Sharing out the kinetic energy in H₆⁵⁺ as a piece of the square lattice

Nuclei 1–6, each of charge 1, are fixed in the xy plane at (0,0), (0,1), (1,1), (2,1), (3,0) and (3,1), in units of 0.8. An electron in ℝ³, at distances r₁, …, r₆ from them, has H = −½Δ − 1/r₁ − … − 1/r₆ in atomic units. How well do fragments of fewer than 6 nuclei bound its ground energy E from below?

Bounds are rounded outwards (lower ones down, upper ones up). Gaps, and the percentages of them closed, come from the printed bounds.

The point group C₂v makes the sites within {1,5}, {2,6} and {3,4} equivalent. The distances are
site | to 1 | to 2 | to 3 | to 4 | to 5 | to 6
1 | 0 | 0.8 | 1.13 | 1.79 | 2.4 | 2.53
2 | 0.8 | 0 | 0.8 | 1.6 | 2.53 | 2.4
3 | 1.13 | 0.8 | 0 | 0.8 | 1.79 | 1.6

If H is an average of Hamiltonians with charges on fewer sites, E is at least the average of their ground energies, since H's ground state is a trial state for each of these fragments. If each fragment's weight is shared among its images under C₂v, it's enough to match the total charges 2 on {1,5}, 2 on {2,6} and 2 on {3,4}. Single atoms do best with charge 6 each and the weights 1/3, 1/3 and 1/3, which gives E ≥ −18. For more sites, a search with linear programs picks weights, and charges in steps of 0.5. Beyond pairs it skips some sets of sites, favouring the most spread out. Pairs are certified in spheroidal coordinates, larger fragments by Birman–Schwinger.

With nearest-neighbour pairs:
−½Δ − 3/r₁ − 3/r₂ (sites 0.8 apart) ≥ −9.119, weight 2/3
−½Δ − 3/r₃ − 3/r₄ (sites 0.8 apart) ≥ −9.119, weight 1/3
The charges add up: (2/3)(3) = 2 on {1,5}; (2/3)(3) = 2 on {2,6}; (1/3)(6) = 2 on {3,4}. So E ≥ −(2/3)(9.119) − (1/3)(9.119) ≥ −9.119.

With all pairs:
−½Δ − 3/r₁ − 3/r₄ (sites 1.79 apart) ≥ −6.348, weight 2/3
−½Δ − 3/r₂ − 3/r₆ (sites 2.4 apart) ≥ −5.794, weight 1/3
The charges add up: (2/3)(3) = 2 on {1,5}; (1/3)(6) = 2 on {2,6}; (2/3)(3) = 2 on {3,4}. So E ≥ −(2/3)(6.348) − (1/3)(5.794) ≥ −6.164.

With triples:
−½Δ − 2/r₁ − 1/r₃ − 2/r₄ (sites 1.13, 1.79, 0.8 apart) ≥ −4.657, weight 1/9
−½Δ − 2/r₁ − 2/r₃ − 2.5/r₅ (sites 1.13, 2.4, 1.79 apart) ≥ −5.509, weight 2/45
−½Δ − 1.5/r₁ − 1.5/r₃ − 2/r₆ (sites 1.13, 2.53, 1.6 apart) ≥ −3.878, weight 2/9
−½Δ − 2/r₁ − 2/r₃ − 2.5/r₆ ≥ −5.607, weight 28/45
The charges add up: (1/9)(2) + (2/45)(4.5) + (2/9)(1.5) + (28/45)(2) = 2 on {1,5}; (2/9)(2) + (28/45)(2.5) = 2 on {2,6}; (1/9)(3) + (2/45)(2) + (2/9)(1.5) + (28/45)(2) = 2 on {3,4}. So E ≥ −(1/9)(4.657) − (2/45)(5.509) − (2/9)(3.878) − (28/45)(5.607) ≥ −5.113.

With quadruples:
−½Δ − 1/r₁ − 1.5/r₂ − 1.5/r₄ − 1.5/r₅ (sites 0.8, 1.79, 2.4, 1.6, 2.53, 1.13 apart) ≥ −4.163, weight 3/10
−½Δ − 1.5/r₁ − 1.5/r₂ − 1.5/r₄ − 1.5/r₆ (sites 0.8, 1.79, 2.53, 1.6, 2.4, 0.8 apart) ≥ −4.828, weight 1/5
−½Δ − 1.5/r₁ − 1.5/r₃ − 1/r₄ − 1.5/r₆ (sites 1.13, 1.79, 2.53, 0.8, 1.6, 0.8 apart) ≥ −4.697, weight 1/10
−½Δ − 2/r₁ − 1.5/r₃ − 1/r₄ − 2/r₆ ≥ −5.617, weight 2/5
The charges add up: (3/10)(2.5) + (1/5)(1.5) + (1/10)(1.5) + (2/5)(2) = 2 on {1,5}; (3/10)(1.5) + (1/5)(3) + (1/10)(1.5) + (2/5)(2) = 2 on {2,6}; (3/10)(1.5) + (1/5)(1.5) + (1/10)(2.5) + (2/5)(2.5) = 2 on {3,4}. So E ≥ −(3/10)(4.163) − (1/5)(4.828) − (1/10)(4.697) − (2/5)(5.617) ≥ −4.931.

All 6 nuclei together, with 12 Sturmian shells each, give −4.7500 ≤ E ≤ −4.7455 in 1.0 s. Gaps are measured from −4.7455.
fragments | site sets tried | lower | gap/(−E) | previous gap closed | added time
atoms | 3 | −18 | 279% | – | –
nearest-neighbour pairs | 3 | −9.119 | 92% | 67% | 60 ms
all pairs | 9 | −6.164 | 30% | 68% | 0.2 s
triples | 8 | −5.113 | 7.7% | 74% | 10 s
quadruples | 7 | −4.931 | 3.9% | 50% | 13 s

By weight, the chosen pairs are 1.99 apart, against 1.53 over all 15 pairs. Searching again without one pair and its equivalents takes −6.164 to −6.350 for {1,4} and −6.231 for {2,6}. The pair bound lets each fragment choose its own state, with these uncertified moments:
state | ⟨−½Δ⟩ | ⟨1/r⟩ at 1,5 | ⟨1/r⟩ at 2,6 | ⟨1/r⟩ at 3,4
{1,4}, charges 3, 3 | 4.02 | 1.73 | – | 1.73
{2,6}, charges 3, 3 | 4.30 | – | 1.68 | –
all 6 | 1.5 | 0.795 | 0.927 | 1.38
On average they pay 4.11 of kinetic energy for 10.3 of attraction, where the real state pays 1.5 for 6.2.

The nuclei repel by at least 12.00, so the −9.119 from nearest-neighbour pairs, unlike the atoms' bound, puts this geometry above −0.5, the energy of hydrogen and 5 distant bare nuclei.